Two-electron density-matrix bounds for the phenoxyl radical (C₆H₅O), (7e, 7o)

The model geometry is planar C2v, with these bond lengths in Å: C1–O 1.24; C1–C2, C1–C6 1.45; C2–C3, C5–C6 1.37; C3–C4, C4–C5 1.40; C2–H1, C6–H5 1.08; C3–H2, C5–H4 1.08; C4–H3 1.08. Angles: C6–C1–C2 116°, C3–C2–C1 121°, H1–C2–C1 117°, H2–C3–C2 120°. H is the Coulomb Hamiltonian of 7 electrons in the 7 natural orbitals of a ²B₁ CASSCF/6-31G solution, with 21 inner orbitals (13 a₁, 8 b₂) kept full. This finite model is defined by its integrals in double precision, and its lower bounds say nothing about the continuum.

Orbitals (C2v labels; main atomic weights):
1 (b₁): π(C–O, C–C); C3/C5 2p 31%, C2/C6 2p 28%, C1 2p 19%
2 (b₁): π(C1–O); O 2p 36%, C1 2p 25%, C4 2p 20%
3 (a₂): π(C2–C3, C5–C6); C3/C5 2p 50%, C2/C6 2p 50%
4 (b₁): nonbonding π; C2/C6 2p 38%, O 2p 32%
5 (a₂): π*(C2–C3, C5–C6); C2/C6 2p 50%, C3/C5 2p 49%
6 (b₁): π*(C–O, C–C); C1 2p 35%, C4 2p 23%, O 2p 19%
7 (b₁): π*(C–O, C–C); C3/C5 2p 32%, C2/C6 2p 31%, C1 2p 18%

The determinant Φ with occupations |2221000⟩ and unpaired spins up lies at −304.8094 hartree. E is H's lowest doublet eigenvalue, in millihartree (mEh) from there, and −E will be called the correlation energy. How closely does each positivity condition bound E, and what does it forbid?

Energy bounds are rounded outwards (lower ones down, upper ones up). The gaps and percentages that follow come from the printed numbers, and are rounded down where marked ≥.

⟨H⟩ is linear in the one- and two-electron density matrices (the moments), so its minimum under conditions that every state obeys is a lower bound, here certified in interval arithmetic. The minimizing moments are called the optimum. With annihilators a, occupations n = a†a and their total N, ⟨B†B⟩ ≥ 0 for any linear combination B of monomials aa (D), a†a† (Q) or a†a (G). For aaa (T1) or a†aa (T2), the three-electron terms cancel in ⟨B†B + BB†⟩ ≥ 0. With S_z = S = 1/2, the sum rules are ⟨X(N↑ − 4)⟩ = ⟨X(N↓ − 3)⟩ = ⟨XS₊⟩ = 0 for X = 1 or a†a. They fix 6 ↑↑, 12 ↑↓ and 3 ↓↓ electron pairs, and 3, 12 and 6 hole pairs. The 923 distinct moments fill blocks of these sizes.
operators | A₁ | A₂ | B₁ | B₂
D, Q, ΔS_z = 0 | 29 | 0 | 0 | 20
D, Q, ΔS_z = ±1 | 11 | 0 | 0 | 10
G, ΔS_z = 0 | 58 | 0 | 0 | 40
G, ΔS_z = ±1 | 29 | 0 | 0 | 20
T1, ΔS_z = ±1/2 | 0 | 72 | 75 | 0
T1, ΔS_z = ±3/2 | 0 | 20 | 15 | 0
T2, ΔS_z = ±1/2 | 0 | 230 | 260 | 0
T2, ΔS_z = ±3/2 | 0 | 72 | 75 | 0

H couples Φ by V = 112 mEh to a function with occupations |2121010⟩ that lies Δ = 539 above it, so those two alone reach about Δ/2 − √(V² + Δ²/4) = −22. Full CI (404 ²B₁ functions) gives a state Ψ with the leading weights |2221000⟩ 0.818, |2121010⟩ 0.042, |2211100⟩ 0.030, |2201200⟩ 0.019, |2021020⟩ 0.012, |1211101⟩ 0.010 and occupations 1.946, 1.888, 1.881, 1.005, 0.118, 0.112, 0.049. Ψ proves E ≤ −114.032 and is numerically exact, so a lower bound's gap to that is its own slack. Among cheaper upper bounds, CISD (89 functions) gives −102.9, CISDT (239 functions) gives −110.4 and CISDTQ (361 functions) gives −113.77, with excitations counted by orbital occupations.

In the ladder, Pauli caps each spin orbital at one electron. An eigenvalue is the least value of a condition's mean square over B with coefficients of norm 1, and the last column has those below −10⁻⁵ of the next two conditions, at each optimum.
conditions | E ≥ | gap | gap over −E | seconds | eigenvalues
D | −2334 | 2219.968 | 1947% | 0.6 | Q −2.5, G −8.9
D+Pauli | −1677 | 1562.968 | 1371% | 0.5 | Q −1.0, G −4.3
DQ | −443 | 328.968 | 288% | 0.5 | G −1.6, T1 −0.49
DG | −131.77 | 17.738 | 16% | 0.8 | Q −0.029, T1 −0.032
DQG | −126.91 | 12.878 | 11% | 0.9 | T1 −0.017, T2 −0.026
DQG+T1 | −117.77 | 3.738 | 3.3% | 1.7 | T2 −0.0040
DQG+T2 | −114.543 | 0.511 | 0.45% | 10 | T1 −0.00010
DQG+T1+T2 | −114.535 | 0.503 | 0.44% | 10 | –

D alone lets orbital 2 [π(C1–O)] hold 3.37 electrons, and Pauli closes 30% of the D gap.

The D+Pauli optimum violates Q, for example on orbitals 1 [π(C–O, C–C)] and 4 [nonbonding π]. For B = a†₁↑a†₄↑, B†B = (1−n₁↑)(1−n₄↑) = 1 − n₁↑ − n₄↑ + n₁↑n₄↑ has the mean 0.001 in Ψ, but −0.813 in that optimum. In all, Q closes 79% of the D+Pauli gap. Imposing this inequality alone gives E ≥ −1659, or 1.5% of the gain from Q. All of Q on these 2 orbitals gives E ≥ −1637, or 3.2% of that gain.

The DQ optimum violates G, for example on orbitals 3 [π(C2–C3, C5–C6)] and 5 [π*(C2–C3, C5–C6)]. Take B₁ = a†₃↓a₅↓ and B₂ = a†₃↑a₅↑.
rounded mean of | Ψ | DQ
B₁†B₁ = (1−n₃↓)n₅↓ = n₅↓ − n₃↓n₅↓ | 0.035 | −0.052
B₂†B₂ = (1−n₃↑)n₅↑ = n₅↑ − n₃↑n₅↑ | 0.037 | −0.110
B₁†B₂ = a†₅↓a₃↓a†₃↑a₅↑ = −a†₃↑a†₅↓a₅↑a₃↓ | −0.006 | −0.288
The last column's −0.110 for B₂ is already impossible, and the cross term makes it worse. For B = B₁ + B₂, ⟨B†B⟩ = −0.052 − 0.110 − 2×0.288 = −0.738, against 0.060 in Ψ. In all, G closes 96% of the DQ gap. Imposing this 2×2 block alone gains next to nothing. All of G on these 2 orbitals gains next to nothing.

The DG optimum violates Q, for example on orbitals 2 [π(C1–O)], 3 [π(C2–C3, C5–C6)], 5 [π*(C2–C3, C5–C6)] and 6 [π*(C–O, C–C)]. Take B₁ = a†₃↑a†₅↑ and B₂ = a†₂↑a†₆↑.
rounded mean of | Ψ | DG
B₁†B₁ = (1−n₃↑)(1−n₅↑) = 1 − n₃↑ − n₅↑ + n₃↑n₅↑ | 0.011 | 0.003
B₂†B₂ = (1−n₂↑)(1−n₆↑) = 1 − n₂↑ − n₆↑ + n₂↑n₆↑ | 0.010 | 0.002
B₁†B₂ = a₅↑a₃↑a†₂↑a†₆↑ = a†₂↑a†₆↑a₅↑a₃↑ | 0.003 | 0.012
In the last column the cross term's size exceeds the Cauchy–Schwarz limit √(0.003×0.002) = 0.002. For B = B₁ − B₂, ⟨B†B⟩ = 0.003 + 0.002 − 2×0.012 = −0.019, against 0.015 in Ψ. In all, Q closes 27% of the DG gap. Imposing this 2×2 block alone gives E ≥ −131.62, or 3.1% of the gain from Q. All of Q on these 4 orbitals gives E ≥ −131.55, or 4.5% of that gain.

The DQG optimum violates T1, for example on orbitals 3 [π(C2–C3, C5–C6)], 4 [nonbonding π], 5 [π*(C2–C3, C5–C6)] and 6, 7 [π*(C–O, C–C)]. Take B₁ = a₇↑a₆↑a₄↑, B₂ = a₆↑a₅↑a₃↑ and B₃ = a₇↑a₅↑a₃↑ (braces are anticommutators).
rounded mean of | Ψ | DQG
{B₁†, B₁} = n₄↑n₆↑n₇↑ + (1−n₄↑)(1−n₆↑)(1−n₇↑) = 1 − n₄↑ − n₆↑ − n₇↑ + n₄↑n₆↑ + n₄↑n₇↑ + n₆↑n₇↑ | 0.0232 | 0.0225
{B₂†, B₂} = n₃↑n₅↑n₆↑ + (1−n₃↑)(1−n₅↑)(1−n₆↑) | 0.0079 | 0.0140
{B₃†, B₃} = n₃↑n₅↑n₇↑ + (1−n₃↑)(1−n₅↑)(1−n₇↑) | 0.0042 | 0.0009
{B₁†, B₂} = −[n₆↑ + (1−n₆↑)]a†₄↑a†₇↑a₅↑a₃↑ = −a†₄↑a†₇↑a₅↑a₃↑ | 0.0080 | 0.0110
{B₁†, B₃} = [n₇↑ + (1−n₇↑)]a†₄↑a†₆↑a₅↑a₃↑ = a†₄↑a†₆↑a₅↑a₃↑ | 0.0002 | −0.0060
{B₂†, B₃} = [n₃↑n₅↑ − (1−n₃↑)(1−n₅↑)]a†₆↑a₇↑ = −(1 − n₃↑ − n₅↑)a†₆↑a₇↑ | 0.0030 | 0.0038
For B = B₁ − B₂ + 2B₃, the last column gives ⟨B†B + BB†⟩ = 0.0225 + 0.0140 + 4×0.0009 − 2×0.0110 − 4×0.0060 − 4×0.0038 = −0.0211, against 0.0207 in Ψ. In all, T1 closes 71% of the DQG gap. Imposing this 3×3 block alone gives E ≥ −126.87, or 0.4% of the gain from T1. All of T1 on these 5 orbitals gives E ≥ −126.35, or 6.1% of that gain.

The DQG optimum violates T2, for example on orbitals 1 [π(C–O, C–C)], 3 [π(C2–C3, C5–C6)], 4 [nonbonding π] and 6 [π*(C–O, C–C)]. Take B₁ = a†₁↓a₆↑a₃↑ and B₂ = a†₃↓a₆↑a₄↑.
rounded mean of | Ψ | DQG
{B₁†, B₁} = (1−n₁↓)n₃↑n₆↑ + n₁↓(1−n₃↑)(1−n₆↑) = n₁↓ − n₁↓n₃↑ − n₁↓n₆↑ + n₃↑n₆↑ | 0.0368 | 0.0303
{B₂†, B₂} = (1−n₃↓)n₄↑n₆↑ + n₃↓(1−n₄↑)(1−n₆↑) | 0.0120 | −0.0003
{B₁†, B₂} = [n₆↑ + (1−n₆↑)]a†₃↑a†₃↓a₄↑a₁↓ = a†₃↑a†₃↓a₄↑a₁↓ | −0.0068 | −0.0086
The last column's −0.0003 for B₂ is already impossible, and the cross term makes it worse. For B = B₁ + 3B₂, ⟨B†B + BB†⟩ = 0.0303 − 9×0.0003 − 6×0.0086 = −0.0240, against 0.1040 in Ψ. In all, T2 closes 96% of the DQG gap. Imposing this 2×2 block alone gains next to nothing. All of T2 on these 4 orbitals gives E ≥ −126.80, or 0.9% of the gain from T2.

T2 closes 87% of the DQG+T1 gap. Its eigenvalue −0.0040 at that optimum belongs to B = 0.26 a†₆↑a₇↑a₂↓ + 0.23 n₆↑a₂↓ − 0.22 a†₂↓a₄↓a₁↓ + 0.22 a†₇↑a₆↑a₂↓ − 0.20 n₂↓a₄↓ + …

The optima's moments, here and above, are uncertified. In this selection, n with no arrow counts both spins, and S is an orbital's spin.
rounded mean of | Ψ | DQG+T1+T2 | DQG+T1 | DQG | DQ
n₁ | 1.946 | 1.946 | 1.946 | 1.941 | 1.271
n₂ | 1.888 | 1.887 | 1.882 | 1.883 | 1.171
n₃ | 1.881 | 1.879 | 1.871 | 1.862 | 1.111
n₄ | 1.005 | 1.005 | 1.008 | 1.010 | 1.016
n₅ | 0.118 | 0.120 | 0.127 | 0.130 | 0.882
n₆ | 0.112 | 0.113 | 0.118 | 0.119 | 0.840
n₇ | 0.049 | 0.049 | 0.049 | 0.056 | 0.710
a†₅↑a†₅↓a₃↓a₃↑ | −0.141 | −0.142 | −0.142 | −0.139 | −0.218
a†₆↑a†₆↓a₂↓a₂↑ | −0.113 | −0.113 | −0.113 | −0.112 | −0.225
a†₅↑a†₅↓a₁↓a₁↑ | −0.041 | −0.042 | −0.047 | −0.052 | 0.135
S₂·S₄ | −0.022 | −0.022 | −0.025 | −0.026 | 0.052
S₄·S₆ | −0.022 | −0.022 | −0.024 | −0.026 | 0.126

So −114.535 ≤ E ≤ −114.032. CISD provably holds at least 102.9/126.91 ≥ 81.0% of the correlation energy by DQG, and 102.9/114.535 ≥ 89.8% by DQG+T1+T2.